Order of two Bloch levels at k = (1/2, 1/2) in a centred rectangular lattice with plane group c2mm

A particle in the infinite continuum has H = −∇² + V, with

V = 3 C₁ + C₂
C₁ = cos x cos y
C₂ = cos 2x cos 2y

The coordinates are the phases bᵢ·r of the conventional cell's reciprocal basis, so ∇² = ∂x² + 1.5∂y², with energies in units of ħ²b₁²/2m. Reciprocal vectors G = (h, j) have integer entries with h + j even, and |G|² = h² + 1.5j².

At Bloch vector k = (1/2, 1/2), sector A is even under (x, y) → (−x, −y). Sector B is odd under (−x, −y). Bound their lowest levels, E_A and E_B, and Δ = E_B − E_A.

Bounds are rounded outwards (lower ones down, upper ones up). Percentages and bounds on Δ come from the printed numbers.

Term by term V ≥ −(3×1 + 1×1) = −4, and subdividing the cell proves V ≥ v = −2.13.

Sector A has symmetrized waves of kinetic energy 0.625, 2.625, 3.625, …, of which eleven are needed.

function | kinetic energy t | mean square
f₁ = cos(x/2 + y/2) | 0.625 | 1/2
f₂ = cos(3x/2 − y/2) | 2.625 | 1/2
f₃ = cos(x/2 − 3y/2) | 3.625 | 1/2
f₄ = cos(3x/2 + 3y/2) | 5.625 | 1/2
f₅ = cos(5x/2 + y/2) | 6.625 | 1/2
f₆ = cos(5x/2 − 3y/2) | 9.625 | 1/2
f₇ = cos(x/2 + 5y/2) | 9.625 | 1/2
f₈ = cos(3x/2 − 5y/2) | 11.625 | 1/2
f₉ = cos(7x/2 + 3y/2) | 15.625 | 1/2
f₁₀ = cos(5x/2 + 5y/2) | 15.625 | 1/2
f₁₁ = cos(7x/2 − 5y/2) | 21.625 | 1/2

C₁f₁ = (1/4) f₁ + (1/4) f₂ + (1/4) f₃ + (1/4) f₄
C₂f₁ = (1/4) f₄ + (1/4) f₆ + (1/4) f₈ + (1/4) f₁₀
Vf₁ = 0.75 f₁ + 0.75 f₂ + 0.75 f₃ + f₄ + 0.25 f₆ + 0.25 f₈ + 0.25 f₁₀
C₁f₂ = (1/4) f₁ + (1/4) f₃ + (1/4) f₅ + (1/4) f₆
C₂f₂ = (1/4) f₃ + (1/4) f₇ + (1/4) f₉ + (1/4) f₁₁
Vf₂ = 0.75 f₁ + f₃ + 0.75 f₅ + 0.75 f₆ + 0.25 f₇ + 0.25 f₉ + 0.25 f₁₁

So f₁ has energy θ = 0.625 + 0.75 = 1.375, and squared couplings (after normalization) w₂ = 0.75² = 0.5625, w₃ = 0.75² = 0.5625, w₄ = 1² = 1, w₆ = 0.25² = 0.0625, w₈ = 0.25² = 0.0625 and w₁₀ = 0.25² = 0.0625. Orthogonal to f₁ and f₂, H ≥ t + v ≥ 3.625 − 2.13 = 1.495. So E = 0.47 is a lower bound if the Schur complement of H − E on f₁ and f₂ is nonnegative. Each other function lowers that by at most the product of its couplings over t + v − E, which leaves 1/2 × [[a, b], [b, c]], with
a = 0.905 − 0.5625/1.025 − 1/3.025 − 0.0625/7.025 − 0.0625/9.025 − 0.0625/13.025 ≥ 0.005
c = 2.155 − 1/1.025 − 0.5625/4.025 − 0.625/7.025 − 0.0625/13.025 − 0.0625/19.025 ≥ 0.942
|b| = |0.75 − 0.75/1.025 − 0.1875/7.025| ≤ 0.009
As a > 0 and ac ≥ b², E_A ≥ 0.47. From above, f₁ + u f₂ has energy (1.375 + 1.5 u + 2.625 u²)/(1 + u²), and u = −0.47 gives E_A ≤ 1.03.

Sector B starts at t = 0.625, 2.625, 3.625, …, of which eleven are needed.

function | t | mean square
g₁ = sin(x/2 + y/2) | 0.625 | 1/2
g₂ = sin(3x/2 − y/2) | 2.625 | 1/2
g₃ = sin(x/2 − 3y/2) | 3.625 | 1/2
g₄ = sin(3x/2 + 3y/2) | 5.625 | 1/2
g₅ = sin(5x/2 + y/2) | 6.625 | 1/2
g₆ = sin(5x/2 − 3y/2) | 9.625 | 1/2
g₇ = sin(x/2 + 5y/2) | 9.625 | 1/2
g₈ = sin(3x/2 − 5y/2) | 11.625 | 1/2
g₉ = sin(7x/2 + 3y/2) | 15.625 | 1/2
g₁₀ = sin(5x/2 + 5y/2) | 15.625 | 1/2
g₁₁ = sin(7x/2 − 5y/2) | 21.625 | 1/2

C₁g₁ = −(1/4) g₁ + (1/4) g₂ − (1/4) g₃ + (1/4) g₄
C₂g₁ = −(1/4) g₄ + (1/4) g₆ − (1/4) g₈ + (1/4) g₁₀
Vg₁ = −0.75 g₁ + 0.75 g₂ − 0.75 g₃ + 0.5 g₄ + 0.25 g₆ − 0.25 g₈ + 0.25 g₁₀
C₁g₂ = (1/4) g₁ + (1/4) g₃ + (1/4) g₅ + (1/4) g₆
C₂g₂ = −(1/4) g₃ − (1/4) g₇ + (1/4) g₉ + (1/4) g₁₁
Vg₂ = 0.75 g₁ + 0.5 g₃ + 0.75 g₅ + 0.75 g₆ − 0.25 g₇ + 0.25 g₉ + 0.25 g₁₁

Here θ = 0.625 − 0.75 = −0.125, and w₂ = 0.75² = 0.5625, w₃ = 0.75² = 0.5625, w₄ = 0.5² = 0.25, w₆ = 0.25² = 0.0625, w₈ = 0.25² = 0.0625 and w₁₀ = 0.25² = 0.0625. Keeping g₁ and g₂, with E = −0.721 below 3.625 − 2.13:
a = 0.596 − 0.5625/2.216 − 0.25/4.216 − 0.0625/8.216 − 0.0625/10.216 − 0.0625/14.216 ≥ 0.2647
c = 3.346 − 0.25/2.216 − 0.5625/5.216 − 0.625/8.216 − 0.0625/14.216 − 0.0625/20.216 ≥ 3.0417
|b| = |0.75 + 0.375/2.216 − 0.1875/8.216| ≤ 0.8965
As a > 0 and ac ≥ b², E_B ≥ −0.721. From above, g₁ + u g₂ has energy (−0.125 + 1.5 u + 2.625 u²)/(1 + u²), and u = −0.25 gives E_B ≤ −0.316.

So far −1.751 ≤ Δ ≤ −0.786, which already puts B lower. Now let P project on a sector's n functions of least kinetic energy, listed above or not. Ritz's upper bound ignores the rest. Schur's lower bound keeps the couplings to them, but lowers V to −2.13 among them. Aronszajn's lowers W = V + 2.13 ≥ 0 to WP(PWP)⁻¹PW, and also bounds the second level, which Temple's inequality needs.

sector | n | Ritz (upper) | Schur | Aronszajn | Temple | (upper − best lower)/splitting | time
A | 1 | 1.38 | −0.15 | 0.11 | no bound | 97% | 6 ms
A | 3 | 0.99 | 0.64 | 0.69 | −0.23 | 23% | 4 ms
A | 7 | 0.7665 | 0.7635 | 0.7637 | 0.7375 | 0.21% | 5 ms
A | 16 | 0.76415 | 0.76394 | 0.76394 | 0.75962 | 0.016% | 4 ms
A | 36 | 0.76395482 | 0.76395479 | 0.76395479 | 0.76395365 | 2.3×10⁻⁶% | 7 ms
B | 1 | −0.12 | −0.86 | −0.65 | −1.73 | 41% | 4 ms
B | 3 | −0.492 | −0.559 | −0.553 | −0.606 | 4.7% | 4 ms
B | 7 | −0.5370 | −0.5406 | −0.5404 | −0.5531 | 0.26% | 4 ms
B | 16 | −0.54002 | −0.54021 | −0.54020 | −0.54142 | 0.014% | 5 ms
B | 36 | −0.54018905 | −0.54018908 | −0.54018908 | −0.54018947 | 2.3×10⁻⁶% | 6 ms

Hence −1.30414390 ≤ Δ ≤ −1.30414384, and B is lower. Among all the levels at this k (uncertified), E_A is band 2 and E_B is band 1.

First-order perturbation theory gives Δ = −1.5. Second order gives 1.375 − 0.5625/2 − 0.5625/3 − 1/5 − 0.0625/9 − 0.0625/11 − 0.0625/15 ≈ 0.6895 for A, which is provably too low, by about 5.7% of |Δ|. For B it gives −0.125 − 0.5625/2 − 0.5625/3 − 0.25/5 − 0.0625/9 − 0.0625/11 − 0.0625/15 ≈ −0.6605, which is provably too low, by about 9.2% of |Δ|.

Against E_B ≈ −0.540189, at n = 7 the Ritz value, −0.537006, is 0.003183 too high and the Schur bound, −0.540539, is 0.000350 too low. The omitted part of the state has mean kinetic energy 15 and mean potential −0.7 (uncertified), where the bound assumes −2.13. Giving every omitted function the least of their kinetic energies, 11.625, makes the Schur bound −0.541956, which multiplies its error by 5.0. Using the floor −4 instead makes the Schur bound −0.541123, which multiplies its error by 2.7.